Casimir bounds for a Heisenberg magnet on the infinite square lattice of linked tetrahedra

Site i has spin sᵢ and spin vector Sᵢ (ħ = 1), for which its name also stands. Letters name the sites of a cell, subscripts give the cell's coordinates, and H is the sum of h over all translations. Enclose the ground-state energy per cell, e₀, for
  (a) h = a₀₀·b₀₀ + b₀₀·c₀₀ + c₀₀·d₀₀ + a₀₀·d₀₀ + 2a₀₀·c₀₀ + 2b₀₀·d₀₀ + a₁₀·c₀₀ + b₀₁·d₀₀, with all spins 1
  (b) h = a₀₀·b₀₀ + b₀₀·c₀₀ + c₀₀·d₀₀ + a₀₀·d₀₀ + 3a₀₀·c₀₀ + 3b₀₀·d₀₀ + a₁₀·c₀₀ + b₀₁·d₀₀, with all spins 1/2
  (c) h = 3a₀₀·b₀₀ + 3b₀₀·c₀₀ + 3c₀₀·d₀₀ + 3a₀₀·d₀₀ + a₀₀·c₀₀ + b₀₀·d₀₀ + a₁₀·c₀₀ + b₀₁·d₀₀, with all spins 1/2

(a) Giving each term its own lowest eigenvalue, e₀ ≥ −20. Larger blocks can do better, and the addition of angular momenta solves some of them. Translates of a term count as the same term.

If the spins of two groups of sites add up to p ≥ q, the scalar product of their spin vectors is at least −q(p + 1). Allowing stars (a site with some of its neighbours), write h as the sum of the left sides in
  a₀₀·c₀₀ ≥ −1·2 = −2
  b₀₀·d₀₀ ≥ −2
  (1/2)a₁₀·(c₀₀ + b₁₀ + c₁₀ + d₁₀) ≥ −(1/2)·1·5 = −5/2
  (1/2)b₀₁·(d₀₀ + a₀₁ + c₀₁ + d₀₁) ≥ −5/2
  (1/2)c₀₀·(a₀₀ + b₀₀ + d₀₀ + a₁₀) ≥ −5/2
  (1/2)d₀₀·(a₀₀ + b₀₀ + c₀₀ + b₀₁) ≥ −5/2
The shared terms add up: 1 + 1/2 + 1/2 = 2 for a₀₀·c₀₀, b₀₀·d₀₀; 1/2 + 1/2 = 1 for a₁₀·c₀₀, a₀₀·b₀₀, a₀₀·d₀₀, b₀₁·d₀₀, b₀₀·c₀₀, c₀₀·d₀₀. So e₀ ≥ −14.

Over all pairs of a group with total spin S, Σ Sᵢ·Sⱼ = [S(S+1) − Σ sᵢ(sᵢ+1)]/2. Allowing fully connected groups, write h as the sum of the left sides in
  a₁₀·(c₀₀ + c₁₀) ≥ −1·3 = −3
  b₀₁·(d₀₀ + d₀₁) ≥ −3
  a₀₀·b₀₀ + a₀₀·c₀₀ + a₀₀·d₀₀ + b₀₀·c₀₀ + b₀₀·d₀₀ + c₀₀·d₀₀ ≥ (0 − 4·2)/2 = −4
Here 1 + 1 = 2 for a₀₀·c₀₀, b₀₀·d₀₀. So e₀ ≥ −10. Allowing bipartite blocks (two groups with every bond between them) gains nothing.

For an upper bound, take the state, repeated in every cell, with
  the singlets a₀₀·c₀₀ = b₀₀·d₀₀ = −2
A bond between separate factors of the state gives ⟨Sᵢᶻ⟩⟨Sⱼᶻ⟩. This gives ⟨h⟩ = 2·(−2) + 2·(−2) = −8.

Hence −10 ≤ e₀ ≤ −8, a gap of 25% of the trial energy's depth below the spectrum's mean (at 0).

(b) Term by term, e₀ ≥ −9.

Allowing stars, write h as the sum of the left sides in
  2a₀₀·c₀₀ ≥ −2·(1/2)·(3/2) = −3/2
  2b₀₀·d₀₀ ≥ −3/2
  (1/2)a₁₀·(c₀₀ + b₁₀ + c₁₀ + d₁₀) ≥ −(1/2)·(1/2)·3 = −3/4
  (1/2)b₀₁·(d₀₀ + a₀₁ + c₀₁ + d₀₁) ≥ −3/4
  (1/2)c₀₀·(a₀₀ + b₀₀ + d₀₀ + a₁₀) ≥ −3/4
  (1/2)d₀₀·(a₀₀ + b₀₀ + c₀₀ + b₀₁) ≥ −3/4
Here 2 + 1/2 + 1/2 = 3 for a₀₀·c₀₀, b₀₀·d₀₀; 1/2 + 1/2 = 1 for a₁₀·c₀₀, a₀₀·b₀₀, a₀₀·d₀₀, b₀₁·d₀₀, b₀₀·c₀₀, c₀₀·d₀₀. So e₀ ≥ −6.

Allowing fully connected groups, write h as the sum of the left sides in
  a₀₀·c₀₀ ≥ −(1/2)·(3/2) = −3/4
  b₀₀·d₀₀ ≥ −3/4
  a₁₀·(c₀₀ + c₁₀) ≥ −(1/2)·2 = −1
  b₀₁·(d₀₀ + d₀₁) ≥ −1
  a₀₀·b₀₀ + a₀₀·c₀₀ + a₀₀·d₀₀ + b₀₀·c₀₀ + b₀₀·d₀₀ + c₀₀·d₀₀ ≥ (0 − 4·(3/4))/2 = −3/2
Here 1 + 1 + 1 = 3 for a₀₀·c₀₀, b₀₀·d₀₀. So e₀ ≥ −5. Allowing bipartite blocks gains nothing.

For an upper bound, take the state, repeated in every cell, with
  the singlets a₀₀·c₀₀ = b₀₀·d₀₀ = −3/4
This gives ⟨h⟩ = 3·(−3/4) + 3·(−3/4) = −9/2 = −4.5.

Hence −5 ≤ e₀ ≤ −4.5, a gap of 11% of the trial energy's depth below the spectrum's mean (at 0).

(c) Term by term, e₀ ≥ −12.

Allowing stars, write h as the sum of the left sides in
  a₀₀·(b₀₀ + d₀₀) ≥ −1
  a₁₀·(c₀₀ + b₁₀ + c₁₀ + d₁₀) ≥ −(1/2)·3 = −3/2
  b₀₁·(d₀₀ + a₀₁ + c₀₁ + d₀₁) ≥ −3/2
  2c₀₀·(b₀₀ + d₀₀) ≥ −2·(1/2)·2 = −2
  d₀₀·(a₀₀ + c₀₀) ≥ −1
Here 1 + 1 + 1 = 3 for a₀₀·b₀₀, a₀₀·d₀₀; 1 + 2 = 3 for b₀₀·c₀₀; 2 + 1 = 3 for c₀₀·d₀₀. So e₀ ≥ −7.

Allowing fully connected groups, write h as the sum of the left sides in
  (1/2)a₀₀·(b₀₀ + d₀₀) ≥ −(1/2)·(1/2)·2 = −1/2
  a₁₀·(c₀₀ + b₁₀ + d₁₀) ≥ −(1/2)·(5/2) = −5/4
  (1/2)b₀₁·(d₀₀ + a₀₁ + c₀₁) ≥ −(1/2)·(1/2)·(5/2) = −5/8
  (3/2)c₀₀·(b₀₀ + d₀₀) ≥ −(3/2)·(1/2)·2 = −3/2
  (1/2)d₀₀·(a₀₀ + c₀₀ + b₀₁) ≥ −5/8
  a₀₀·b₀₀ + a₀₀·c₀₀ + a₀₀·d₀₀ + b₀₀·c₀₀ + b₀₀·d₀₀ + c₀₀·d₀₀ ≥ −3/2
Here 1/2 + 1 + 1/2 + 1 = 3 for a₀₀·b₀₀, a₀₀·d₀₀; 1/2 + 1/2 = 1 for b₀₁·d₀₀; 1/2 + 3/2 + 1 = 3 for b₀₀·c₀₀; 3/2 + 1/2 + 1 = 3 for c₀₀·d₀₀. So e₀ ≥ −6. Allowing bipartite blocks gains nothing.

For an upper bound, take the state, repeated in every cell, with
  a₀₀ + c₀₀ (spin 1) and b₀₀ + d₀₀ (spin 1) coupled to spin 0, with scalar product −2
In a group of sites at its largest spin p, Sᵢ acts as sᵢ/p times the group's spin, and an inner bond gives sᵢsⱼ. This gives ⟨h⟩ = 3·(−1/2) + 3·(−1/2) + 3·(−1/2) + 3·(−1/2) + 1/4 + 1/4 = −11/2 = −5.5.

Hence −6 ≤ e₀ ≤ −5.5, a gap of 9.1% of the trial energy's depth below the spectrum's mean (at 0).